The ground-state spin of Cr₁₂ as a triangular orthobicupola

All 12 sites are Cr³⁺ (s = 3/2). H = Σ J Sᵢ·Sⱼ over 24 bonds (model values, cm⁻¹):
J = 12 on 1–7, 1–10, 2–7, 2–10, 3–8, 3–11, 4–8, 4–11, 5–9, 5–12, 6–9, 6–12, 7–8, 7–9, 8–9, 10–11, 10–12, 11–12
J = 10 on 1–2, 3–4, 5–6
J = 4 on 1–6, 2–3, 4–5
Without diagonalizing, which total spin from 0 to 18 has the least energy E(S)? M is the total Sᶻ.

Bounds are rounded outwards (lower ones down, upper ones up). Differences and the percentage come from the printed bounds.

Lieb–Mattis fails on the loop 1–2–7–1, with its 3 antiferromagnetic bonds. A best collinear state turns 3…7, 10 down and frustrates 1–2, 3–4, 4–5, 5–6, 8–9, 11–12, for an energy −580.5 + 2×130.5 = −319.5 and |M| = 0. A matrix-product state certifies E(0) ≤ −448.87. Any sector with a lower bound above that is out.

Split H − 42M into solvable pieces, whose minima add up to a lower bound. S(A) sums the spins on the sites A, and a ⊗ b → c gives the sizes of two spins and of their sum. M′ is a piece's own M:
  4 S₁·S₆ − 8M′ is least at 3/2 ⊗ 3/2 → 1: 4×(−2.75) − 8×1 = −19; likewise S₂·S₃ and S₄·S₅
  2.5 S(1,2,7)² − 10M′ is least at spin 3/2: 2.5×3.75 − 10×(3/2) = −5.625; likewise S(1,2,10)², S(3,4,8)², S(3,4,11)², S(5,6,9)² and S(5,6,12)²
  6 S(7,8,9)² − 18M′ is least at spin 1/2: 6×0.75 − 18×(1/2) = −4.5; likewise S(10,11,12)²
  7 S(1,2)·S(7,10) − 14M′ is least at 3 ⊗ 3 → 1: 7×(−11) − 14×1 = −91; likewise S(3,4)·S(8,11) and S(5,6)·S(9,12)
Bonds in several pieces get their full J: 2×5 = 10 on 1–2; 7 + 5 = 12 on 1–7 (and bonds equivalent by symmetry). The pieces' fields total 14 + 2×10 + 8 = 42 on 1…6; 18 + 14 + 10 = 42 on 7…12. Subtract the squares' s(s+1) terms, 303.75. The sum is −3×19 − 6×5.625 − 2×4.5 − 3×91 − 303.75 = −676.5, so at M = S, E(S) ≥ −676.5 + 42S. That reaches −448.87 at S ≈ 5.42, and excludes S ≥ 6.

A moment bound minimizes ⟨H⟩ requiring only ⟨O†O⟩ ≥ 0 for spin polynomials O of a given degree (at degree 3, scalars and vectors on connected sites), and that S² acts as S(S+1) in the moments used. Optimality adds two facts about a sector's lowest state: ⟨[H, Sᵢ·Sⱼ×Sₖ]⟩ = 0, and ⟨[O, [H, O]]⟩ ≥ 0 for O = Σ c Sᵢ·Sⱼ. Certified bounds on E(S) (costs are for S = 0), with a dash where one wasn't run:
S | multiplets | degree 1 (10 moments, <0.1 s) ≥ | degree 2 (236, 0.2 s) ≥ | + optimality (236, 0.3 s) ≥ | + degree 3 (1783, 4 s) ≥ | trial ≤
0 | 52,844 | −598.68 | −456.61 | −454.97 | −449.91 | −448.87
1 | 149,226 | −593.54 | −451.58 | −449.96 | −444.96 | −441.14
2 | 220,286 | −583.24 | −441.07 | – | – | –
3 | 256,816 | −567.73 | −424.94 | – | – | –
4 | 258,192 | −546.93 | −403.07 | – | – | –
5 | 231,308 | −520.74 | −375.27 | – | – | –
The spins not listed are already excluded.

Degree 1 removes none; degree 2 removes S = 2 to 5; optimality removes none; degree 3 removes S = 1. E(0) is enclosed to 1.04 cm⁻¹ (0.23% of 448.87). So the ground state has S = 0, as the collinear state suggests. The lowest level of another spin lies between −444.96 + 448.87 = 3.91 and −441.14 + 449.91 = 8.77 cm⁻¹ higher.

Uncertified, symmetrized ⟨Sᵢ·Sⱼ⟩ at S = 0 in the last relaxation (trial state in brackets), for one bond of each symmetry class: 1.93 (1.97) on 1–2, −2.14 (−2.11) on 1–6, −2.71 (−2.72) on 1–7, −1.28 (−1.26) on 7–8.